NH₃⁹⁺ as a T, lowest π state: a lower bound from the local energy, built term by term

An electron moves around these fixed nuclei, with positions (x, y, z) in bohr:
  1: charge 7 at (−0.002, 0, 0)
  2: charge 1 at (0.598, 0, 0)
  3: charge 1 at (−0.002, 0.6, 0)
  4: charge 1 at (−0.002, −0.6, 0)
E is the lowest level that is odd in z. In atomic units, without the constant repulsion between the nuclei, H = −∇²/2 + V, where V is the sum over the nuclei of −(charge)/(distance from the nucleus). The lowest such state is χ = z times a positive function, as it has no nodes beyond those that its symmetry forces. Since ∇²χ = 0, ∇²(χf) = χΔf, where Δf = ∇²f + 2∇χ·∇f/χ.
A variational calculation with many Gaussians gives E ≈ −9.937 (computed). The task is to prove a lower bound without a basis set.

Terms that are alike share a coefficient, and are written as sums:
  Σ is over all the nuclei
  Σ_A is over nucleus 1
  Σ_B is over nucleus 2
  Σ_C is over nuclei 3 and 4
  Σ_K is over the pair (1, 2), 0.60 apart
  Σ_L is over the pairs (1, 3) and (1, 4), 0.60 apart
  Σ_M is over the pairs (2, 3) and (2, 4), 0.85 apart
Inside a sum, a is the electron's distance from the first nucleus and b from the second. So |∇a| = 1 and Δa = 4/a, and c = ∇a·∇b is the cosine of the angle between the directions to the two nuclei. Also r² = x² + y² + z².

The local energy of φ = χ exp(−S) is
  W = Hφ/φ = V + ΔS/2 − |∇S|²/2.
For any state ψ of this symmetry, integration by parts gives ⟨ψ|H − W|ψ⟩ = ∫|∇ψ − ψ∇φ/φ|²/2 ≥ 0, so E ≥ inf W (Barta's inequality). Here S must be finite inside the region. It may have cusps, but no kink across a surface, which would add a delta function to W. W is concave in the coefficients of S, so optimizing them is a convex problem with one constraint for each configuration, and only a few constraints are active. Adding a multiple of f to S changes W at the rate Δf/2 − ∇S·∇f. It can raise the best bound by at most its coefficient times the sum of these rates, weighted by the active constraints' Lagrange multipliers. Limits are for ε → 0⁺. Where W diverges, the constraint is that its leading coefficient is not negative, and the rates are those of that coefficient. The rates use the printed coefficients. Multipliers and optimized values are only computed. The multipliers add up to 1, apart from those where W diverges, and negligible ones are left out. “Proved” means that W ≥ the bound was verified for all configurations by interval arithmetic on boxes, with 1/r as a coordinate far away, and with each pole bounded through its coefficient. Proved bounds are rounded down, and the gaps and their percentages come from the bounds and E as printed.

Start with S = α Σ_A(a) + β Σ_B(a) + γ Σ_C(a), a product of orbitals on all the nuclei. W's poles at the nuclei must not be negative, so α ≥ 7/2, β ≥ 1/2 and γ ≥ 1/2. But far away all the ∇a are parallel, so |∇S|² tends to at least 25, and the best bound is only −25/2. S needs each cusp only near its own nucleus.

Each new term comes from a scan of simple ones, with additive constants sized from the variational calculation. Every candidate in turn is added, with all the coefficients roughly optimized, and one is picked by how close its bound comes to the computed E, with a penalty for a long formula. The other candidates shown are sampled afterwards, favouring those that gain, but leaving out any that beat it or nearly tie. Pairs of the candidates shown are tried too, though some may be skipped. A pair is kept only if it looks clearly better than those tried that include the term picked and have no tiny coefficient. The search also tries dropping a term that it added earlier. These tries are reported only when they are adopted.

Round 1. About 280 candidates are tried for a term δf, including these:
  f = ln(Σ(exp(−2a))), for which, with m for the sum, ∇m = Σ((−2 exp(−2a))∇a), Δm = Σ((4 − 8/a) exp(−2a)) and Δf = Δm/m − |∇m|²/m².
  f = x²y²/(0.3 + r²)³, Δf = 2x²/(0.3 + r²)³ + 2y²/(0.3 + r²)³ − 78x²y²/(0.3 + r²)⁴ + 48r²x²y²/(0.3 + r²)⁵.
  f = x²y²/(0.1 + r²)², Δf = 2x²/(0.1 + r²)² + 2y²/(0.1 + r²)² − 52x²y²/(0.1 + r²)³ + 24r²x²y²/(0.1 + r²)⁴.
  f = ln(10 Σ_A(exp(−2a)) + Σ_B(exp(−2a)) + Σ_C(exp(−2a))).
  f = Σ_K((a − b)⁴), Δf = Σ_K(16(a − b)³/a − 16(a − b)³/b + 24(1 − c)(a − b)²).
  f = x²/(0.1 + r²)², Δf = 2/(0.1 + r²)² − 36x²/(0.1 + r²)³ + 24r²x²/(0.1 + r²)⁴.
With all the coefficients optimized again:
  f | best δ | bound
  ln(Σ(exp(−2a))) | −0.36 | −10.13
  x²y²/(0.3 + r²)³ | no gain (meaning under about 1% of what is left to gain)
  x²y²/(0.1 + r²)² | no gain
  ln(10 Σ_A(exp(−2a)) + Σ_B(exp(−2a)) + Σ_C(exp(−2a))) | −0.87 | −10.06
  Σ_K((a − b)⁴) | −0.50 | −11.13
  x²/(0.1 + r²)² | no gain
Keep ln(10 Σ_A(exp(−2a)) + Σ_B(exp(−2a)) + Σ_C(exp(−2a))), so that S = α Σ_A(a) + β Σ_B(a) + γ Σ_C(a) + δ ln(10 Σ_A(exp(−2a)) + Σ_B(exp(−2a)) + Σ_C(exp(−2a))).
With δ = −0.9, γ = 0.18, β = 0.16 and α = 1.9, E ≥ −10.061 is proved, which leaves a gap of 0.12 to the computed E.
At the optimum, the active constraints are:
  (1) (0.43, 0.19, 0.42), 0.49 from nucleus 2: multiplier 0.5
  (2) (−0.42, 0, 0), 0.42 from nucleus 1: multiplier 0.5

Round 2. About 260 candidates are tried for a term ηf, including these:
  f = Σ_K((a − b)³), Δf = Σ_K(−12a²/b + 48a + 12b²/a − 48b − 12ac + 12bc).
  f = Σ_L(b/(2 + a)), Δf = Σ_L(4/(b(2 + a)) − 4b/(a(2 + a)²) − 2c/(2 + a)² + 2b/(2 + a)³).
  f = Σ_M(b/(2 + a)), Δf = Σ_M(4/(b(2 + a)) − 4b/(a(2 + a)²) − 2c/(2 + a)² + 2b/(2 + a)³).
  f = ln(Σ(a)), for which, with m for the sum, ∇m = Σ((1)∇a), Δm = Σ(4/a) and Δf = Δm/m − |∇m|²/m².
With all the coefficients optimized again:
  f | rates at (1), (2) | weighted sum | best η | bound
  Σ_K((a − b)³) | 0.30, 3.0 | 1.7 | 0.014 | −10.038
  Σ_L(b/(2 + a)) | −0.24, 0.084 | −0.078 | −0.47 | −10.018
  Σ_M(b/(2 + a)) | −0.88, 0.55 | −0.17 | −0.42 | −10.005
  ln(Σ(a)) | −0.36, −0.70 | −0.53 | −0.14 | −9.982
Keep ln(Σ(a)), so that S = α Σ_A(a) + β Σ_B(a) + γ Σ_C(a) + δ ln(10 Σ_A(exp(−2a)) + Σ_B(exp(−2a)) + Σ_C(exp(−2a))) + η ln(Σ(a)).
With η = −0.14, δ = −0.85, γ = 0.24, β = 0.213 and α = 2.022, E ≥ −9.984 is proved, which leaves a gap of 0.047.
At the optimum, the active constraints are:
  (1) (−0.59, 0, 0), 0.59 from nucleus 1: multiplier 0.73
  (2) (0.37, 0.21, 0.11), 0.33 from nucleus 2: multiplier 0.26
  (3) (−0.11, 0, 0), 0.11 from nucleus 1: multiplier 0.01

Round 3. About 260 candidates are tried for a term ζf, including these:
  f = y²/(1 + r²)², Δf = 2/(1 + r²)² − 36y²/(1 + r²)³ + 24r²y²/(1 + r²)⁴.
  f = Σ_K((a − b)³).
  f = Σ_M(ab/(0.2 + a + b)), Δf = Σ_M(4a/(b(0.2 + a + b)) + 4b/(a(0.2 + a + b)) + 2c/(0.2 + a + b) − 2a(3 + c)/(0.2 + a + b)² − 2b(3 + c)/(0.2 + a + b)² + 4ab(1 + c)/(0.2 + a + b)³).
  f = Σ_L((a − b)⁴), Δf = Σ_L(16(a − b)³/a − 16(a − b)³/b + 24(1 − c)(a − b)²).
  f = Σ_L(ln(0.3 + ab)), Δf = Σ_L(4a/(b(0.3 + ab)) + 4b/(a(0.3 + ab)) + 2c/(0.3 + ab) − a²/(0.3 + ab)² − b²/(0.3 + ab)² − 2abc/(0.3 + ab)²).
  f = x²/(0.3 + r²), Δf = 2/(0.3 + r²) − 18x²/(0.3 + r²)² + 8r²x²/(0.3 + r²)³.
  f = Σ_B(a²/(0.5 + a)), Δf = Σ_B(10/(0.5 + a) − 8a/(0.5 + a)² + 2a²/(0.5 + a)³).
With all the coefficients optimized again:
  f | rates at (1), (2), (3) | weighted sum | best ζ | bound
  y²/(1 + r²)² | 0.55, −0.082, 0.98 | 0.39 | 0.033 | −9.975
  Σ_K((a − b)³) | 1.9, 0.60, 17 | 1.7 | 0.018 | −9.958
  Σ_M(ab/(0.2 + a + b)) | −1.3, 4.7, 0.52 | 0.28 | 0.056 | −9.975
  Σ_L((a − b)⁴) | 0.48, −0.063, −7.3 | 0.26 | no gain
  Σ_L(ln(0.3 + ab)) | −3.1, 3.0, 49 | −0.99 | −0.017 | −9.975
  x²/(0.3 + r²) | −7.6, −4.7, −0.45 | −6.8 | −0.0073 | −9.956
  Σ_B(a²/(0.5 + a)) | −2.1, 4.6, −0.64 | −0.34 | −0.10 | −9.966
Keep x²/(0.3 + r²), so that S = α Σ_A(a) + β Σ_B(a) + γ Σ_C(a) + δ ln(10 Σ_A(exp(−2a)) + Σ_B(exp(−2a)) + Σ_C(exp(−2a))) + η ln(Σ(a)) + ζx²/(0.3 + r²).
With ζ = −0.007, η = −0.15, δ = −0.82, γ = 0.233, β = 0.224 and α = 2.0855, E ≥ −9.9569 is proved, which leaves a gap of 0.020.
At the optimum, the active constraints are:
  (1) (−0.14, 0.38, 0.64), 0.69 from nucleus 3: multiplier 0.59
  (2) (0.33, 0.3, 0), 0.40 from nucleus 2: multiplier 0.2
  (3) (−0.08, 0, 0.39), 0.40 from nucleus 1: multiplier 0.16
  (4) (−0.15, 0, 0), 0.15 from nucleus 1: multiplier 0.05

Round 4. About 260 candidates are tried for a term κf, including these:
  f = Σ_C(a²/(2 + a)), Δf = Σ_C(10/(2 + a) − 8a/(2 + a)² + 2a²/(2 + a)³).
  f = Σ_C(a²/(0.5 + a)), Δf = Σ_C(10/(0.5 + a) − 8a/(0.5 + a)² + 2a²/(0.5 + a)³).
  f = Σ_B(ln(1 + a²)), Δf = Σ_B(10/(1 + a²) − 4a²/(1 + a²)²).
  f = Σ_M(1/(a² + b²)), Δf = Σ_M(−20/(a² + b²)² + 8a²/(a² + b²)³ + 8b²/(a² + b²)³ + 16abc/(a² + b²)³).
  f = Σ_M(ln(0.1 + (a − b)²)), Δf = Σ_M(8(a − b)/(a(0.1 + (a − b)²)) − 8(a − b)/(b(0.1 + (a − b)²)) + 4(1 − c)/(0.1 + (a − b)²) + 8(a − b)²(c − 1)/(0.1 + (a − b)²)²).
  f = Σ_K(a/(a + b)), Δf = Σ_K(4/(a(a + b)) − 2(3 + c)/(a + b)² − 4a/(b(a + b)²) + 4a(1 + c)/(a + b)³).
With all the coefficients optimized again:
  f | rates at (1), (2), (3), (4) | weighted sum | best κ | bound
  Σ_C(a²/(2 + a)) | −0.77, 1.2, 0.98, 2.4 | 0.063 | 0.041 | −9.9546
  Σ_C(a²/(0.5 + a)) | −1.44, 2.44, 1.33, 4.08 | 0.055 | 0.054 | −9.9550
  Σ_B(ln(1 + a²)) | −1.56, 3.97, 0.0221, −0.892 | −0.17 | −0.014 | −9.9547
  Σ_M(1/(a² + b²)) | 5.0, −72, 4.3, 3.9 | −11 | −0.0013 | −9.9508
  Σ_M(ln(0.1 + (a − b)²)) | −2.9, 19, 21, 3.2 | 5.6 | 0.00021 | −9.9559
  Σ_K(a/(a + b)) | −0.19, −2.4, 0.29, 7.6 | −0.17 | −0.010 | −9.9551
Keep Σ_M(1/(a² + b²)), so that S = α Σ_A(a) + β Σ_B(a) + γ Σ_C(a) + δ ln(10 Σ_A(exp(−2a)) + Σ_B(exp(−2a)) + Σ_C(exp(−2a))) + η ln(Σ(a)) + ζx²/(0.3 + r²) + κ Σ_M(1/(a² + b²)).
With κ = −0.0013, ζ = −0.006, η = −0.174, δ = −0.81, γ = 0.231, β = 0.23 and α = 2.1203, E ≥ −9.9511 is proved, which leaves a gap of 0.014.

In all, S = 2.1203 Σ_A(a) + 0.23 Σ_B(a) + 0.231 Σ_C(a) − 0.81 ln(10 Σ_A(exp(−2a)) + Σ_B(exp(−2a)) + Σ_C(exp(−2a))) − 0.174 ln(Σ(a)) − 0.006x²/(0.3 + r²) − 0.0013 Σ_M(1/(a² + b²))
gives E ≥ −9.9511. The gap is 0.14% of the binding energy, −E.